One particle of charge −1 and one of charge 3 in a parabolic dot, at coupling 0.03

In the 3D continuum and in oscillator units, H = Σ (pᵢ² + rᵢ²)/2 + 0.03Σ qᵢqⱼ/rᵢⱼ, with each pair counted once, q = −1 for one particle and q = 3 for one, and no exchange symmetry imposed. Bound the lowest energy E.

Final and intermediate bounds are rounded outwards (lower ones down, upper ones up). Gaps come from the printed numbers.

1. Hall and Post's identity. Σ pᵢ² = ((Σ pᵢ)² + Σ (pᵢ − pⱼ)²)/2, and the same holds for positions. A pair has r = rᵢⱼ, −i∇ = (pᵢ − pⱼ)/2 and g = qᵢqⱼ times the coupling. H is the centre of mass, at 3/2, plus h = −∇² + r²/4 + g/r, with g = −0.09 for one +− pair. Replacing each h by its lowest level bounds E from below. That is an s level, so only s levels count here. At g = 0 the first two are 3/2 and 7/2. In the first, ⟨1/r⟩ = √(2/π), which is between 0.79788 and 0.79789, ⟨r⟩ is twice that, and 1/r has the variance 1 − 2/π < 0.3634.

2. Shared kinetic energy. An attraction can take a share t of the kinetic energy, which makes a hydrogen atom at −g²/(4t) and leaves an oscillator scaled by √(1 − t).
g = −0.09: h ≥ 1.5·√0.95 − 0.09²/(4·0.05) ≥ 1.4215191
So E ≥ 3/2 + 1.4215191 ≥ 2.921519.

3. Temple's inequality. In the ground state at g = 0, h has the mean 3/2 + g√(2/π) and the variance g²(1 − 2/π). If the mean is below the second s level, the lowest is at least mean − variance/(second − mean). A repulsion only raises levels, and for an attraction, Weyl's inequality bounds the second s level by the oscillator's second plus the atom's first.
g = −0.09: the second s level is at least 3.5·√0.966 − 0.09²/(4·0.034) ≥ 3.380, and the mean is between 1.4281903 and 1.4281904, so h ≥ 1.4281903 − 0.3634·0.09²/(3.380 − 1.4281904) ≥ 1.4266821.
So E ≥ 3/2 + 1.4266821 ≥ 2.926682.

4. A squeezed Gaussian. Any state's mean energy bounds E from above. Take the ground state without charges, and multiply the variance of each relative (Jacobi) mode by some u, which makes its energy 0.75(u + 1/u). A pair whose variance is multiplied by s has ⟨1/r⟩ = √(2/π)/√s. Take u = 0.976 for the motion of one sign against the other.
The relative oscillators give 0.75·(0.976 + 1/0.976) ≤ 1.5004427, and the charges 0.03·√(2/π)·(−3/√0.976) ≤ −0.0726871. So E ≤ 3/2 + 1.5004427 − 0.0726871 ≤ 2.927756.

Result: 2.926682 ≤ E ≤ 2.927756. Relative to the attraction in the free ground state, 0.09·√(2/π) ≈ 0.0718, the gaps are 8.7% (shared kinetic energy) and 1.5% (Temple). So the charges lower the energy from 3.

Second case. H = Σ (pᵢ² + rᵢ²)/2 + 0.08Σ qᵢqⱼ/rᵢⱼ, with each pair counted once, q = −1 for one particle and q = 3 for one, and no exchange symmetry imposed.

1. Hall and Post's identity. H is the centre of mass, at 3/2, plus h = −∇² + r²/4 + g/r, with g = −0.24 for one +− pair.

2. Shared kinetic energy.
g = −0.24: h ≥ 1.5·√0.87 − 0.24²/(4·0.13) ≥ 1.288337
So E ≥ 3/2 + 1.288337 ≥ 2.78833.

3. Temple's inequality.
g = −0.24: the second s level is at least 3.5·√0.91 − 0.24²/(4·0.09) ≥ 3.178, and the mean is between 1.308507 and 1.308508, so h ≥ 1.308507 − 0.3634·0.24²/(3.178 − 1.308508) ≥ 1.297310.
So E ≥ 3/2 + 1.297310 = 2.79731.

4. A squeezed Gaussian. Take u = 0.94 for the motion of one sign against the other.
The relative oscillators give 0.75·(0.94 + 1/0.94) ≤ 1.502873, and the charges 0.08·√(2/π)·(−3/√0.94) ≤ −0.197509. So E ≤ 3/2 + 1.502873 − 0.197509 ≤ 2.80537.

Result: 2.79731 ≤ E ≤ 2.80537. Relative to the attraction in the free ground state, 0.24·√(2/π) ≈ 0.191, the gaps are 8.9% (shared kinetic energy) and 4.2% (Temple). So the charges lower the energy from 3.

Third case. H = Σ (pᵢ² + rᵢ²)/2 + 0.2Σ qᵢqⱼ/rᵢⱼ, with each pair counted once, q = −1 for one particle and q = 3 for one, and no exchange symmetry imposed.

1. Hall and Post's identity. H is the centre of mass, at 3/2, plus h = −∇² + r²/4 + g/r, with g = −0.6 for one +− pair.

2. Shared kinetic energy.
g = −0.6: h ≥ 1.5·√0.7 − 0.6²/(4·0.3) ≥ 0.95499
So E ≥ 3/2 + 0.95499 ≥ 2.4549.

3. Temple's inequality.
g = −0.6: the second s level is at least 3.5·√0.8 − 0.6²/(4·0.2) ≥ 2.680, and the mean is between 1.02126 and 1.02127, so h ≥ 1.02126 − 0.3634·0.6²/(2.680 − 1.02127) ≥ 0.94239, and step 2's value stays.
So Temple's inequality gains nothing here.

4. A squeezed Gaussian. Take u = 0.84 for the motion of one sign against the other.
The relative oscillators give 0.75·(0.84 + 1/0.84) ≤ 1.52286, and the charges 0.2·√(2/π)·(−3/√0.84) ≤ −0.52233. So E ≤ 3/2 + 1.52286 − 0.52233 ≤ 2.5006.

Result: 2.4549 ≤ E ≤ 2.5006. The gap is 9.5% of the attraction in the free ground state, 0.6·√(2/π) ≈ 0.479. So the charges lower the energy from 3.